Quantum energy of scalar vibrations on the square–octagon lattice at T = 1/2

The infinite square–octagon lattice has sites A, B, C and D in each cell (r₁,r₂). The bonds are A–B, A–C, A–D(0,−1), B–C(−1,0), B–D, C–D and their translates, where a bare letter means cell 0. Each site has one displacement u, with mass 4 on A and 1 on B, C, D. Bonds have energy ½κ(u − u′)², with κ = 1 on every bond. With ħ and Boltzmann's constant 1, bound W, the excess of the quantum over the classical mean energy per mode.

Bounds are rounded outwards (lower ones down, upper ones up), and the gaps between them come from the printed numbers.

W is the mean of g = T(y coth y − 1), y = √x, over the eigenvalues x = ω² of D, the matrix of force constants with each row divided by the mass of its site. As a sum of 2Tx/(x + ν²) over Matsubara frequencies ν, g(x) has derivatives of alternating sign. The absolute entries of D map the site weights (1, 2, 2, 2) to (9/4, 11, 11, 11), at most 11/2 times as much, so x ≤ 11/2.

Site A has three springs to mass 1, so Dᵢᵢ = 3/4 and (D²)ᵢᵢ = (3/4)² + 3×1/4 = 21/16.
Each of the three sites B, C and D has one spring to mass 4 and two springs to mass 1, so Dᵢᵢ = 3 and (D²)ᵢᵢ = 3² + 1/4 + 2×1 = 45/4.

For k = 0, 1, …, the moments mₖ = ⟨xᵏ⟩ begin 1, 39/16, 561/64, 9207/256, 161249/1024, 2930439/4096, 54488145/16384. The means of (11/2 − x)xᵏ begin 49/16, 297/64, 3135/256, 41305/1024, 617039/4096, 9981513/16384.

A Gauss, Radau or Lobatto rule replaces the spectrum by a few weighted nodes with the same moments up to order K, fixing none, one or both ends of x's range as nodes. The others are the roots of a polynomial that is orthogonal under the weight which vanishes at those ends. The rule integrates a Hermite interpolant of g, whose remainder has one sign, so rules with a node at 0 give lower bounds and the others upper bounds.
K = 1: Lobatto gives (49/88) g(0) + (39/88) g(11/2), so W ≥ 0.307.
   Gauss gives g(39/16), so W ≤ 0.353.
K = 2: Radau gives (241/748) g(0) + (507/748) g(187/52), so W ≥ 0.3334.
   Radau gives 0.7686 g(297/196) + (723/3124) g(11/2) ≈ 0.1770 + 0.1607, so W ≤ 0.3377.
K = 3: Lobatto gives (991/4180) g(0) + 0.61464 g(95/36) + (168/1133) g(11/2) ≈ 0 + 0.232232 + 0.102956, so W ≥ 0.33518.
   Gauss, from the roots of 964x² − 4983x + 3696, gives 0.54358 g(0.89758) + 0.4564176 g(4.271506) ≈ 0.076834 + 0.258808, so W ≤ 0.33565.
K = 4: Radau, from the roots of 48x² − 304x + 385, gives (37/220) g(0) + (33/68) g(7/4) + (324/935) g(55/12) ≈ 0 + 0.1273736 + 0.2080649, so W ≥ 0.335438.
   Radau, from the roots of 11892x² − 49675x + 27720, gives 0.443943 g(0.663378) + 0.4608363 g(3.513800) + 0.0952202 g(11/2) ≈ 0.0470416 + 0.2223294 + 0.0661151, so W ≤ 0.335487.
K = 5: Lobatto, from the roots of 3960x² − 21822x + 23165, gives 0.1426 g(0) + 0.432764 g(1.43547) + 0.36436 g(4.0751) + 0.060268 g(11/2) ≈ 0 + 0.094813 + 0.198795 + 0.041846, so W ≥ 0.335454.
   Gauss, from the roots of 34188x³ − 260145x² + 499697x − 167244, gives 0.324207 g(0.422437) + 0.3932788 g(2.439115) + 0.2825140 g(4.747697) ≈ 0.0222081 + 0.1387355 + 0.1745162, so W ≤ 0.335460.

Gaps are relative to the last row's midpoint, W ≈ 0.335.
K | W ≥ | W ≤ | gap/W
6 | 0.33545781 | 0.33545831 | 0.00015%
7 | 0.335458029 | 0.335458084 | 1.6×10⁻⁵%
These rules and 20 exact moments took 0.07 s. The Wigner–Kirkwood series begins 13/32 − 187/1920 + 341/8960 − 161249/9676800 ≈ 0.3302. At K = 6, knowing only x ≤ 11 gives W ≤ 0.33545874, and having no ceiling W ≤ 0.33545978, which multiply the gap by 1.9 and 3.9.

Taking diagonal elements on D alone, with moments 1, 3, 45/4, 747/16, 13133/64, 238971/256, …, bounds its kinetic energy per coordinate: 0.454743092 ≤ ⟨p²/2m⟩ ≤ 0.454743115, where classically it is 1/4.